Proving Temple's hypothesis for ¹A₁, ³B₂ and ¹B₂ in two electrons on three charges 5/4 (isosceles triangle with apex angle 120°, R = 1.25 bohr)

Two electrons move in the continuum around fixed point charges: X(1) and X(3) are each a distance R from X(2), at an angle of 120°, where R = 1.25. In atomic units Ĥ = h₁ + h₂ + 1/r₁₂, with h = −∇²/2 − (5/4)/r_X(1) − (5/4)/r_X(2) − (5/4)/r_X(3). Energies omit the Coulomb energy among the centres, 2·(25/16)/1.25 + (25/16)/2.165 ≈ 3.222. The point group is C2v, with X(1) at (0, 1.08, −0.21), X(2) at (0, 0, 0.42) and X(3) at (0, −1.08, −0.21). In each of the sectors ¹A₁ (totally symmetric), ³B₂ (transforming like y) and ¹B₂, the levels are E₀ ≤ E₁ ≤ …, with each multiplet counted once. How much repulsion must a bound on E₁ keep for Temple's inequality to bound E₀?

Bounds are rounded outwards (lower ones and ρ down, upper ones up). Gaps and widths come from the printed numbers, and the gaps are rounded up.

For a normalized ψ of K symmetrized correlated Gaussians, λ = ⟨Ĥ⟩ is an upper bound and r = (Ĥ − λ)ψ is the residual. If λ < ρ ≤ E₁, then (Ĥ − E₀)(Ĥ − ρ) ≥ 0, which gives Temple's E₀ ≥ λ − ‖r‖²/(ρ − λ). Even with half its kinetic energy, h is certified to stay above −3.8. So with T the electrons' kinetic energy and any s > 0, Ĥ + c ≥ (T + s)/2 for c = 7.6 + s/2. Dividing the product by Ĥ + c discounts the residual's short wavelengths, and gives the weighted bound E₀ ≥ λ − μ(ρ + c)/(ρ − λ) for a certified μ ≥ 2⟨r|(T + s)⁻¹|r⟩. Both norms are rounded up far enough to cover the rounding of λ.

The states of h below −0.33 are counted by the eigenvalues above 1 of its Birman–Schwinger kernel. Expanding that in 1518 Sturmians, with a bound on the rest, shows that eigenvalue number 31 is at most 0.967, so there are only 30: 13×a₁ + 7×b₂ + 7×b₁ + 3×a₂. Gaussian orbitals |i⟩ approximate those, and 6×a₁ + 3×b₂ + a₂ + 3×b₁ more, marked °, allow for correlation. Bounds on their residuals prove h ≥ Σ eᵢ|i⟩⟨i| − 0.33(1 − P), where P projects on all 43. These are the main ones used below, with their radius about the centre of charge, their mean inverse distance from each kind of centre (which shows where they sit) and their e:

orbital | √⟨r²⟩ | ⟨1/r_X(1)⟩ | ⟨1/r_X(2)⟩ | e
1a₁ | 1.09 | 0.92 | 1.36 | −2.8179
1b₂ | 1.55 | 1.03 | 0.74 | −1.9530
2a₁ | 1.79 | 0.67 | 0.87 | −1.4603
3a₁ | 2.6 | 0.48 | 0.61 | −1.1021
4a₁ | 2.7 | 0.53 | 0.45 | −0.9101
2b₂ | 3.0 | 0.43 | 0.42 | −0.8126
3b₂ | 3.6 | 0.40 | 0.36 | −0.7793
6a₁ | 4.1 | 0.32 | 0.37 | −0.6796
7b₂ | 6.6 | 0.22 | 0.21 | −0.4330
9b₂° | 3.4 | 0.82 | 0.65 | −0.0996

Without repulsion a configuration has its bare energy, the sum of its e. A state with an electron outside P is only known to lie above −2.8179 − 0.33 = −3.1479, a ceiling on every bound from these orbitals. Bazley's projection restores part of the repulsion: by Cauchy–Schwarz, 1/r₁₂ is at least the operator that is (Q r₁₂ Q)⁻¹ on a set Q of configurations and 0 elsewhere, so that replacement lowers every level. A bound is set either by an eigenvalue of the matrix inside Q or by something left outside. Q starts from the lowest two configurations. Each later step adds the lowest one outside if that holds the bound down, and otherwise the one that gains most at that step. The first few give a certificate: with their bare energies D on a diagonal and a rounded matrix M ≥ Q r₁₂ Q, completing squares in D + M⁻¹ − x leaves as many negative ones as there are eigenvalues below x. That is done with the exact M⁻¹ and shown rounded, without terms under 0.0005, and rounding M and x can leave it a little below the table's row for the same configurations. The conclusions use each table's last row, and not these short certificates. Each table also shows how far below λ the two bounds on E₀ fall with that ρ, rounded up.

¹A₁ has 19·20/2 (a₁⊗a₁) + 10·11/2 (b₂⊗b₂) + 10·11/2 (b₁⊗b₁) + 4·5/2 (a₂⊗a₂) = 310 configurations. With K = 256 (85 s), λ = −4.79076273, ‖r‖² = 0.0228, s = 2, c = 8.6 and μ = 1.10×10⁻⁶.

added to Q | its bare energy | ρ set by | ρ | ρ − λ | Temple gap | weighted gap
nothing |  | 1a₁ 2a₁ | −4.279 | 0.51176273 | 0.0446 | 0.00000929
(1a₁)² | −2.8179 − 2.8179 = −5.6358 | 1a₁ 2a₁ | −4.279 | 0.51176273 | 0.0446 | 0.00000929
1a₁ 2a₁ | −2.8179 − 1.4603 = −4.2782 | 1a₁ 3a₁ | −3.920 | 0.87076273 | 0.0262 | 0.00000592
1a₁ 3a₁ | −2.8179 − 1.1021 = −3.9200 | (1b₂)² | −3.906 | 0.88476273 | 0.0258 | 0.00000584
(1b₂)² | −1.9530 − 1.9530 = −3.9060 | 1a₁ 4a₁ | −3.728 | 1.06276273 | 0.0215 | 0.00000505
1a₁ 4a₁ | −2.8179 − 0.9101 = −3.7280 | Q's matrix | −3.703 | 1.08776273 | 0.0210 | 0.00000496
1a₁ 6a₁ | −2.8179 − 0.6796 = −3.4975 | Q's matrix | −3.694 | 1.09676273 | 0.0208 | 0.00000493
all 310 |  | Q's matrix | −3.643 | 1.14776273 | 0.0199 | 0.00000476

Dropping the repulsion already gives ρ > λ. For the first three, with x = −3.7:

rows of M | rows of M⁻¹, to four decimals | diagonal of D + M⁻¹ − x
1.402  −0.176  −0.360 | 0.7491  0.0718  0.1043 | −1.1867
−0.176  1.762  0.051 | 0.0718  0.5747  −0.0014 | −0.0035
−0.360  0.051  2.550 | 0.1043  −0.0014  0.4069 | 0.1869

The quadratic form is about −1.187(v₁ − 0.061v₂ − 0.088v₃)² + 0.196(v₃ + 0.025v₂)² + 0.0008v₂². Outside Q nothing is below (1b₂)² at −3.9060, so E₁ ≥ −3.906.

³B₂ has 19·10 (a₁⊗b₂) + 10·4 (b₁⊗a₂) = 230 configurations. With K = 256 (83 s), λ = −4.23110055, ‖r‖² = 0.0204, s = 2, c = 8.6 and μ = 1.34×10⁻⁶.

added to Q | its bare energy | ρ set by | ρ | ρ − λ | Temple gap | weighted gap
nothing |  | 1a₁ 2b₂ | −3.631 | 0.60010055 | 0.0340 | 0.00001110
1a₁ 1b₂ | −2.8179 − 1.9530 = −4.7709 | 1a₁ 2b₂ | −3.631 | 0.60010055 | 0.0340 | 0.00001110
1a₁ 2b₂ | −2.8179 − 0.8126 = −3.6305 | 1a₁ 3b₂ | −3.598 | 0.63310055 | 0.0323 | 0.00001059
1a₁ 3b₂ | −2.8179 − 0.7793 = −3.5972 | 1b₂ 2a₁ | −3.414 | 0.81710055 | 0.0250 | 0.00000851
1b₂ 2a₁ | −1.9530 − 1.4603 = −3.4133 | Q's matrix | −3.323 | 0.90810055 | 0.0225 | 0.00000779
1a₁ 9b₂° | −2.8179 − 0.0996 = −2.9175 | Q's matrix | −3.318 | 0.91310055 | 0.0224 | 0.00000776
1a₁ 7b₂ | −2.8179 − 0.4330 = −3.2509 | Q's matrix | −3.315 | 0.91610055 | 0.0223 | 0.00000774
all 230 |  | Q's matrix | −3.306 | 0.92510055 | 0.0221 | 0.00000767

Dropping the repulsion already gives ρ > λ. For the first three, with x = −3.324:

rows of M | rows of M⁻¹, to four decimals | diagonal of D + M⁻¹ − x
2.06  −0.11  −0.29 | 0.4918  0.0152  0.0391 | −0.9551
−0.11  2.99  0.22 | 0.0152  0.3364  −0.0196 | 0.0299
−0.29  0.22  3.56 | 0.0391  −0.0196  0.2853 | 0.0121

The quadratic form is about −0.955(v₁ − 0.016v₂ − 0.041v₃)² + 0.0302(v₂ − 0.627v₃)² + 0.0018v₃². Outside Q nothing is below 1b₂ 2a₁ at −3.4133, so E₁ ≥ −3.4133.

¹B₂ has 19·10 (a₁⊗b₂) + 10·4 (b₁⊗a₂) = 230 configurations. With K = 256 (85 s), λ = −3.9537356, ‖r‖² = 0.0223, s = 2, c = 8.6 and μ = 2.03×10⁻⁶.

added to Q | its bare energy | ρ set by | ρ | ρ − λ | Temple gap | weighted gap
nothing |  | 1a₁ 2b₂ | −3.631 | 0.3227356 | 0.0691 | 0.0000313
1a₁ 1b₂ | −2.8179 − 1.9530 = −4.7709 | 1a₁ 2b₂ | −3.631 | 0.3227356 | 0.0691 | 0.0000313
1a₁ 2b₂ | −2.8179 − 0.8126 = −3.6305 | 1a₁ 3b₂ | −3.598 | 0.3557356 | 0.0627 | 0.0000286
1a₁ 3b₂ | −2.8179 − 0.7793 = −3.5972 | 1b₂ 2a₁ | −3.414 | 0.5397356 | 0.0414 | 0.0000196
1b₂ 2a₁ | −1.9530 − 1.4603 = −3.4133 | Q's matrix | −3.312 | 0.6417356 | 0.0348 | 0.0000168
1a₁ 9b₂° | −2.8179 − 0.0996 = −2.9175 | Q's matrix | −3.305 | 0.6487356 | 0.0344 | 0.0000166
1a₁ 7b₂ | −2.8179 − 0.4330 = −3.2509 | Q's matrix | −3.302 | 0.6517356 | 0.0343 | 0.0000166
all 230 |  | Q's matrix | −3.290 | 0.6637356 | 0.0336 | 0.0000163

Dropping the repulsion already gives ρ > λ. For the first three, with x = −3.312:

rows of M | rows of M⁻¹, to four decimals | diagonal of D + M⁻¹ − x
1.439  −0.110  −0.372 | 0.7157  0.0209  0.0742 | −0.7432
−0.110  2.964  0.225 | 0.0209  0.3396  −0.0195 | 0.0211
−0.372  0.225  3.527 | 0.0742  −0.0195  0.2926 | 0.0074

The quadratic form is about −0.743(v₁ − 0.028v₂ − 0.100v₃)² + 0.0217(v₂ − 0.800v₃)² + 0.0009v₃². Outside Q nothing is below 1b₂ 2a₁ at −3.4133, so E₁ ≥ −3.4133.

Below, E₀ is enclosed by λ and the smallest gap. Separate Ritz calculations bound E₁ from above. The width of E₀'s enclosure is given relative to the ionization energy (the ion's ground energy, from a separate trial function, less this level's upper bound: −2.816 + 4.790 = 1.974 for ¹A₁, −2.816 + 4.231 = 1.415 for ³B₂, −2.816 + 3.953 = 1.137 for ¹B₂).

sector | leading configurations of E₀ → E₁ (uncertified) | E₀ | width | E₁ | E₁ − E₀
¹A₁ | (1a₁)² (95%) → 1a₁ 2a₁ (84%) | [−4.79076749, −4.79076273] | 0.00024% | [−3.643, −3.620] | [1.147, 1.171]
³B₂ | 1a₁ 1b₂ (98%) → 1a₁ 3b₂ (64%) | [−4.23110822, −4.23110055] | 0.00054% | [−3.306, −3.297] | [0.925, 0.935]
¹B₂ | 1a₁ 1b₂ (93%) → 1a₁ 2b₂ (57%) | [−3.9537519, −3.9537356] | 0.0014% | [−3.29, −3.277] | [0.663, 0.677]

The second Ritz value of ψ's Gaussians, −3.595 in ¹A₁, −3.283 in ³B₂ and −3.268 in ¹B₂, is above E₁ and would be a false ρ. The lowest triplet is ³B₂, as the same methods give ³A₁ ≥ −3.7597, ³B₁ ≥ −3.6308 and ³A₂ ≥ −3.2583.